Temple and Schur bounds for Mn₅ as a bow tie

Site 1 is Mn⁴⁺ (s = 3/2); sites 2, 3, 4, 5 are Mn³⁺ (s = 2). H = Σ J Sᵢ·Sⱼ over 6 bonds (model values, cm⁻¹):
J = 70 on 1–3
J = 60 on 1–2, 1–4, 1–5
J = 4 on 2–3, 4–5
Bound E(S), the lowest energy of total spin S, and find the ground state's spin.

Bounds are rounded outwards (lower ones down, upper ones up), and the squared elements w and the terms of Schur's sum are rounded up. Errors and differences come from the printed numbers.

With S(…) summing spins, H is H₀ = 4 S₂·S₃ + 4 S₄·S₅ + 60 S₁·S(2,3,4,5) plus V = 10 S₁·S₃. If S(2,3), S(4,5) and S(2,3,4,5) have spins a, b and c, H₀ has Kambe's levels ε = 2 a(a+1) + 2 b(b+1) − 30 c(c+1) + 30 S(S+1) − 160.5. Also 10 S₁·S₃ ≥ −10×(3/2)×(2 + 1) = −45.

By Weyl, a sector's nth level is at least its nth ε − 45; ρ is this bound for n = 2. Its first Kambe state has ⟨H⟩ = η ≥ E, where each bond of V adds J × projection factors × the dot product of the groups it joins. V's squared elements w to other states follow from 6j symbols, and only nonzero ones are listed. Temple gives E ≥ η − Σw/(ρ − η) if η < ρ. The Schur complement gives E ≥ L if L < ρ and Σ w/(ε − 45 − L) ≤ η − L.

S = 13/2, 20 multiplets: (a, b, c) = (4, 4, 8) at ε = −778, (3, 4, 7) at −314, (4, 3, 7) at −314, (4, 4, 7) at −298, …
  η = −778 + 10×(1/4)×(−27/2) = −811.75, and ρ = −359.
  To (3, 4, 7) at −314: w = 10²×221/160 < 138.13
  To (4, 4, 7) at −298: w = 10²×221/320 < 69.063
  Temple: E ≥ −811.75 − 207.193/452.75 ≥ −812.208.
  Schur: L = −812.202 works, as 138.13/453.202 + 69.063/469.202 ≤ 0.30479 + 0.1472 = 0.45199 ≤ 0.452.

S = 11/2, 34 multiplets: (a, b, c) = (3, 4, 7) at ε = −704, (4, 3, 7) at −704, (4, 4, 7) at −688, (3, 3, 6) at −300, …
  η = −704 + 10×(3/14)×(−12) = −5108/7, between −729.7143 and −729.7142. The lowest ε is degenerate, so Weyl's E ≥ −749 stands.

Diagonalization certifies −812.17027 ≤ E(13/2) ≤ −812.17026. Errors from that upper end, relative to η − E ≈ −811.75 + 812.17026 = 0.42026, with Schur and Ritz keeping the lowest Kambe states exactly:
  Weyl: ≥ −823 (2577%)
  Temple: ≥ −812.208 (9.0%)
  1 state: ≥ −812.202 (7.6%), ≤ −811.75 (100%)
  3 states: ≥ −812.1792 (2.1%), ≤ −812.034 (32%)
  5 states: ≥ −812.17030 (<0.01%), ≤ −812.16977 (0.12%)
Second-order perturbation theory, −811.75 − 138.13/464 − 69.063/480 ≈ −812.192, is too low by 5.2% of η − E.

For other spins Weyl gives E(9/2) ≥ −675 from (3, 3, 6), E(7/2) ≥ −597 from (2, 3, 5), E(5/2) ≥ −519 from (2, 2, 4), and no less for the rest. So S = 13/2 is lowest, by between −749 + 812.17026 = 63.17026 and −729.7142 + 812.17027 = 82.45607 cm⁻¹.